Size consistency of a 2-RDM bound: one N–N π bond and one lone pair of azomethane with its N2–N3–C4 angle at 125°, far from 4 electrons in 4 orbitals of cyanic acid with its O–C–N angle at 75°

A. Azomethane (C₂H₆N₂, SMILES C/N=N/C, with its heavy atoms numbered from the left), with its N2–N3–C4 angle set to 125°. Bond lengths in Å: N2–N3 1.24. We keep 4 electrons in 3 atom-centred combinations of RHF/6-31G* orbitals, and freeze the other 28. They are 1 = sp(N3), 2 = p(N2), 3 = p(N3).

B. Cyanic acid (CHNO, SMILES OC#N), with its O–C–N angle set to 75°. Bond lengths in Å: C–N 1.14. We keep 4 electrons in 4 localized RHF/cc-pVDZ orbitals, and freeze the other 18. Filled in the mean field: 4 = σ(C–N), 5 = sp(C). Empty: 6 = sp(O) + p(N), 7 = σ*(C–N).

H = Σ h_pq E_pq + ½ Σ (pq|rs)(E_pq E_rs − δ_qr E_ps), where E_pq = a_p†a_q + b_p†b_q, and a and b annihilate up and down electrons. Our bounds are for this finite model, defined by these rounded integrals, with h_pq = h_qp, (pq|rs) = (qp|rs) = (rs|pq) and all others zero. All energies are in millihartree.
h11 = −2232, h22 = −1508, h33 = −2042, h44 = −2994, h55 = −2012, h66 = −1549, h77 = −1245, h23 = −149, h45 = −9, h46 = 27, h47 = −81, h56 = −1, h57 = −66, h67 = 52
(11|11) = 771, (11|22) = 332, (11|33) = 636, (22|22) = 715, (22|33) = 377, (33|33) = 715, (44|44) = 894, (44|55) = 460, (44|66) = 613, (44|77) = 745, (55|55) = 627, (55|66) = 341, (55|77) = 499, (66|66) = 701, (66|77) = 558, (77|77) = 693
(12|12) = 2, (13|13) = 73, (23|23) = 7, (45|45) = 23, (46|46) = 46, (47|47) = 148, (56|56) = 25, (57|57) = 45, (67|67) = 32
(11|23) = −17, (22|23) = −13, (33|23) = −13, (44|45) = −36, (44|46) = −14, (44|47) = −63, (44|56) = 35, (44|57) = 63, (55|45) = 12, (55|46) = −13, (55|47) = 76, (55|56) = −54, (55|57) = −33, (55|67) = 12, (66|45) = −40, (66|46) = −18, (66|47) = −122, (66|56) = 63, (66|57) = 44, (66|67) = 5, (77|45) = −23, (77|46) = −11, (77|47) = −24, (77|56) = 13, (77|57) = 34, (77|67) = 1
(12|13) = −6, (45|46) = 15, (45|47) = 28, (45|56) = −14, (45|57) = 8, (45|67) = −13, (46|47) = −5, (46|56) = −9, (46|57) = −4, (46|67) = −35, (47|56) = −37, (47|57) = −18, (47|67) = 4, (56|57) = 14, (56|67) = 6, (57|67) = −3

A and B are so far apart that they don't interact, but we treat them as one system, with one electron removed, so N = 7. Does the error of a lower bound add over the two, and how cheaply can we bound the energy E of the lowest doublet to within 0.7, using no density matrix that covers a whole molecule? The variational 2-RDM (two-electron reduced density matrix) lower bound, or bootstrap, is a semidefinite program. Its unknowns are the one- and two-body moments (expectation values), and it minimizes ⟨H⟩ under conditions that the true state meets. The moments that it finds, the minimizer, need not be those of any state. They can be taken real, and averaged over spin rotations, the changes of orbitals' signs that leave H unchanged and a common phase of A's orbitals. For an open shell, averaging over rotations makes the program smaller but the bound weaker. We start with the sum rules ⟨N⟩ = 7, ⟨E_pq N⟩ = 7⟨E_pq⟩ and ⟨S²⟩ = ¾, and with ⟨O†O⟩ ≥ 0 for every O that removes two electrons (the P condition), adds two (Q) or moves one (G). At each step we try further conditions, going on to larger ones, up to a limit, if none gains much. We shortlist them by their results, and from that list keep the cheapest that meets the target, or else the cheapest that gains at least nine tenths as much as the best.

For orbital 1, say, α1 = a1†a1, β1 = b1†b1, α1′ = 1 − α1, n1 = E11, m1 = 2 − n1, q1 = n1 − 1, S1 is its spin, and z1 and s1 project on zero and single occupation. A configuration lists the number of electrons in each orbital. The upper bound comes from a trial state, here the lowest doublet eigenvector, at −11474.76. Its main configurations, with their weights rounded down, are 2112100 69.2%, 2202100 15.0%, 2022100 14.4%, 2112010 0.24%, 2111101 0.20%, 2111200 0.13%. Numbers are computed in floating point unless they are called proved. Proved bounds are rounded outwards. Unproved energies and gains can be off by 1 in their last digit, as we round them so that they add up. Working uses the printed numbers, an expectation value given without working uses the unrounded moments, and a 0 may be a small number rounded.

The best way to share the electrons is A with 4 electrons and spin 0, at −5246.119, and B with 3 electrons and spin ½, at −6228.645. On each alone, P, Q and G leave gaps of 0.00 and 0.30, which add up to 0.30. H has no terms that link A and B, so equally good minimizers can differ in the moments that do, and a difference or violation there may cost no energy.

Step 1. P, Q and G give −11512.63, which leaves a gap of 37.87. We show a few of the moments, rounded, in units of 10⁻³. We mostly pick ones that differ a lot from the trial state's, or that a test below depends on.
moment | meaning | trial state | minimizer
q2 | excess electrons in p(N2) of A | 8 | −99
q5 | excess electrons in sp(C) of B | −2 | 321
s5 | sp(C) of B singly occupied | 994 | 673
m1q3 | holes in sp(N3) of A times excess electrons in p(N3) of A | 2 | 104
q5n6 | excess electrons in sp(C) of B times electrons in orbital 6 | −4 | −73
E74 | an electron from σ(C–N) of B to σ*(C–N) of B | 71 | 54
E74² | a pair from σ(C–N) of B to σ*(C–N) of B | −86 | −121
Against the trial state, the minimizer changes the terms of H that move no electrons by −60.8. Among the others, it saves most on moving a pair from σ(C–N) of B to σ*(C–N) of B (−5.1), then an electron from σ(C–N) of B to σ*(C–N) of B (−4.8), then a pair from σ(C–N) of B to orbital 6 (−2.9).

From the trial state to the minimizer, A's mean number of electrons goes 4.0000 → 3.6107, its variance 0.0000 → 0.0537 and its squared spin 0.0000 → 0.3020. A's energy changes by +154.83, and B's by −192.70.

At each step we separately build a bound on each molecule's own energy, and may reserve a numbered test for one of them, even if other kinds of test promise more. To find the other numbered tests, we scan thousands of simple inequalities at the minimizer, and pick a few that it breaks, favouring short ones with a large estimated gain.

(1) X = m1 − q2 − q3, or 4 less the electrons in molecule A, takes integer values, so X² ≥ X.
⟨X⟩ = ⟨m1 − q2 − q3⟩ = 260 − (−99) − (−30) = 389
⟨X²⟩ = ⟨2 + m1 + 2 z1 − s2 − s3 − 2 m1q2 − 2 m1q3 + 2 q2q3⟩ = 2000 + 260 + 2(6) − 729 − 676 − 2(−11) − 2(104) + 2(−237) = 207
⟨½X(X − 1)⟩ = ½(207) − ½(389) = −91, which is impossible. The trial state gives 0.

(2) X = α5 + β5 + α6 + β7 − α4′ − 1 takes integer values, so X(X − 1) ≥ 0.
⟨½X(X − 1)⟩ = ⟨1 + 2 α4′ − α5 − β5 − α6 − β7 − α4′α5 − α4′β5 − α4′α6 − α4′β7 + α5β5 + α5α6 + β5α6 + α5β7 + β5β7 + α6β7⟩ = 1000 + 2(11) − 661 − 661 − 38 − 8 − 10 − 8 − 4 − 5 + 324 + 0 + 1 + 0 + 0 + 4 = −44, which is impossible. The trial state gives 3.7.

(3) Let F be the part of H on molecule A.
Diagonalizing it for each number of electrons and spin that can occur there, and rounding down to eighths, shows that F is at least: (0, 0) 0, (1, ½) −2232, (2, 0) −3713, (2, 1) −3780.25, (3, ½) −4735.125, (3, 3/2) −4519, (4, 0) −5246.125, (4, 1) −5012, (5, ½) −4967.625, (6, 0) −4147.
With X = n1 + n2 + n3 − 4, it follows that F ≥ L = −5246.125 − 511 X. This is a subsystem constraint.
As plain numbers, the minimizer has ⟨F⟩ = −5091.29 and ⟨X⟩ = −0.3893, so ⟨F − L⟩ = −5091.29 + 5246.125 + 511(−0.3893) ≈ −44.1, which is impossible. The trial state gives 0.01.

Erdahl's T1 condition is ⟨O†O + OO†⟩ ≥ 0 for any sum O of products of three annihilators. The three-body terms cancel. T2 is like T1, but for products of a creator followed by two annihilators. T2′ extends T2 by letting each of its two squares add its own single annihilators, on any of the same orbitals, to O. Braces limit O to some orbitals. Three sets in braces give the orbitals for each of O's three factors. Doublet or quartet limits O to that spin. We can ask that a few orbitals have a positive reduced density matrix, with only the electron numbers and spins that the other orbitals can complete. Its higher moments are new unknowns, shared with any other condition on those orbitals.
A condition's cost is its number of Lagrange multipliers: one for an equation or inequality, and r(r + 1)/2 for each spin block with r rows, which makes 3724 for P, Q and G. Its least eigenvalue is that of its matrix at the current minimizer, in the moments' units, with a row for each distinct product of operators. Its gain is the rise in the bound when we add it and solve again. A density matrix has a row for each allowed state. Higher moments are chosen to make the least eigenvalue as large as possible, even where kept conditions share them.
We usually include T1 or T2 on one whole molecule, drawn at random. To search for good orbitals for another condition, we estimate the gains of many choices, solve with up to three of the most promising, and list the best. Other candidates may just take the orbitals of a numbered test. In all we solve with 15 conditions, and list 9.
condition | cost | least eigenvalue | gain
(1) alone | 1 | – | 34.28
(3) alone | 1 | – | 33.70
(2) alone | 1 | – | 21.31
T1 on {1,2,3} | 37 | −46 | 21.94
quartet T1 on {1,2,3,4,5,7} | 210 | −21 | 10.30
density matrices of {1,3,4} and {2,3,5} | 210 | −0.75 | 5.74
T1 on {4,5,6,7} | 220 | −37 | 32.55
T2′ on {1,2}†{1,2}{1,2,3} | 274 | −21 | 3.50
T2 on {1,2,3}†{1,3}{2,3} | 276 | −31 | 1.97
We keep (1) alone, and the gap falls to 3.59.

Step 2. The unit is now 10⁻⁴.
moment | meaning | trial state | minimizer
q5 | excess electrons in sp(C) of B | −22 | 786
s5 | sp(C) of B singly occupied | 9936 | 9125
m4q5 | holes in σ(C–N) of B times excess electrons in sp(C) of B | 22 | 46
E31² | a pair from sp(N3) of A to p(N3) of A | −265 | −498
E21E31 | electrons from sp(N3) of A to p(N2) of A and from sp(N3) of A to p(N3) of A | 402 | 736

A's mean number of electrons goes 4.0000 → 3.9169, its variance 0.0000 → 0.0762 and its squared spin 0.0000 → 0.0429. A's energy changes by +38.17, and B's by −41.76.

(4) This tests the amplitude for moving an electron from p(N2) of A to p(N3) of A with the T1 operators u = a2b2a3, v = a1b1a2 and w = a1b1a3, writing (u,v) for ⟨u†v + vu†⟩.
(u,u) = ⟨α2β2α3 + α2′β2′α3′⟩ = ⟨1 − α2 − β2 − α3 + α2β2 + α2α3 + β2α3⟩ = 10000 − 5010 − 5010 − 4965 + 1500 + 0 + 3486 = 1
(v,v) = ⟨α1β1α2 + α1′β1′α2′⟩ = ⟨α2 + α1′β1′ − α1′α2 − β1′α2⟩ = 5010 + 41 − 216 − 73 = 4762
(w,w) = ⟨α1β1α3 + α1′β1′α3′⟩ = ⟨α3 + α1′β1′ − α1′α3 − β1′α3⟩ = 4965 + 41 − 207 − 299 = 4500
(u,v) = ⟨−a3†b2†b1a1⟩ = −368
(u,w) = ⟨a2†b2†b1a1⟩ = −232
(v,w) = ⟨a3†a2 − a3†a2α1′ − a3†a2β1′⟩ = 4517 − 50 − 18 = 4449
For O = 18u + 5v − 4w, (O,O) = 324(1) + 25(4762) + 16(4500) + 180(−368) − 144(−232) − 40(4449) = −19418, which is impossible. The trial state gives 8483.

(5) X = α5 + α7 − α4′ takes integer values, so X(X − 1) ≥ 0.
⟨½X(X − 1)⟩ = ⟨α4′ − α4′α5 − α4′α7 + α5α7⟩ = 51 − 44 − 39 + 20 = −12, which is impossible. The trial state gives 1.6.

We solve with 15 conditions, and list 8.
condition | cost | least eigenvalue | gain
(5) alone | 1 | – | 0.29
(3) alone | 1 | – | 2.75
(4) with any coefficients | 6 | −53 | 0.52
T1 on {1,2,3} | 37 | −86 | 2.43
T2 on {2,3}†{1}{2,3} | 46 | −75 | 1.62
T1 on {5}{1,4}{6,7} | 46 | −13 | 0.44
T2′ on {2}†{1}{2,3} | 58 | −71 | 0.19
density matrix of {4,5,7} | 105 | −0.81 | 1.16
We keep (3) alone, and the gap falls to 0.84.

Step 3. The unit is now 10⁻⁵.
moment | meaning | trial state | minimizer
m1 | holes in sp(N3) of A | 231 | 777
m4n7 | holes in σ(C–N) of B times electrons in σ*(C–N) of B | 1089 | 1218
S2·S5 | spin correlation of p(N2) of A and sp(C) of B | 0 | 272
S4·S5 | spin correlation of σ(C–N) of B and sp(C) of B | −51 | −172
E31² | a pair from sp(N3) of A to p(N3) of A | −2650 | −3473

A's mean number of electrons goes 4.0000 → 3.9953, its variance 0.0000 → 0.0047 and its squared spin 0.0000 → 0.0037. A's energy changes by +2.42, and B's by −3.26.

(6) This tests the spins and occupations of σ(C–N) of B, sp(C) of B and σ*(C–N) of B with the T1 operators u = a4a5b7 and v = b4a5a7.
(u,u) = ⟨α4α5β7 + α4′α5′β7′⟩ = ⟨α4′ − α4′α5 − α4′β7 + α5β7⟩ = 496 − 390 − 232 + 169 = 43
(v,v) = ⟨β4α5α7 + β4′α5′α7′⟩ = ⟨β4′ − β4′α5 − β4′α7 + α5α7⟩ = 496 − 276 − 232 + 189 = 177
(u,v) = ⟨−a4†b7†b4a7⟩ = −145
For O = 3u + 2v, (O,O) = 9(43) + 4(177) + 12(−145) = −645, which is impossible. The trial state gives 302.

(7) X = α5 + α6 + α7 − α4′ takes integer values, so X(X − 1) ≥ 0.
⟨½X(X − 1)⟩ = ⟨α4′ − α4′α5 − α4′α6 − α4′α7 + α5α6 + α5α7 + α6α7⟩ = 496 − 390 − 74 − 377 + 74 + 189 + 44 = −38, which is impossible. The trial state gives 0.

We solve with 16 conditions, and list 8.
condition | cost | least eigenvalue | gain
(7) alone | 1 | – | 0.02
(6) with any coefficients | 3 | −49 | 0.10
density matrix of {4,5,7} | 105 | −6.6 | 0.49
T2′ on {4,5,7}†{7}{4,5} | 192 | −57 | 0.13
density matrices of {4,5,7} and {4,6,7} | 210 | −6.6 | 0.50
quartet T1 on {1,2,4,5,6,7} | 210 | −83 | 0.18
T1 on {4,5,6,7} | 220 | −111 | 0.55
T2 on {4,6,7}†{4,5}{4,7} | 276 | −74 | 0.27
We keep the density matrix of {4,5,7}, and the gap falls to 0.35.

In place of our additions, the density matrices of {1,2,3} and {4,5,6,7} would treat each molecule exactly, cost 1048 and leave 0.00. Since H conserves A's number of electrons, we could also fix it with further sum rules, and take the least of the bounds for all possible numbers. For those nearest the trial state's, P, Q and G alone then give −11446.51 for 3, −11475.09 for 4 and −10098.14 for 5.

Our three additions cost 107, and meet the target. Leaving out each addition in turn would lose 0.77, 2.08 and 0.49. For comparison, P, Q and G would leave 1.17 with all of T1 at a cost of 6958, or 24.50 with all of T2′ at a cost of 74781.

For the member of the multiplet with Sz = S, which S₊ annihilates, instead of the average over rotations, P, Q and G alone would cost 10675 and leave an energy gap of 11.70.

For the conditions that we kept, the Lagrange multipliers write H as a constant plus terms with nonnegative expectation values (a sum-of-squares certificate, too long to print). Rounding them and the trial state, checking in exact arithmetic and rounding the result outwards proves −11475.12 ≤ E ≤ −11474.76.
Evaluating the certificate in the trial state shows where the remaining gap is, rounded so as to add up: 0.02 in P, 0.12 in Q, 0.13 in G, 0.01 in (3) and 0.07 in the density matrix of {4,5,7}. The other condition has under 0.01.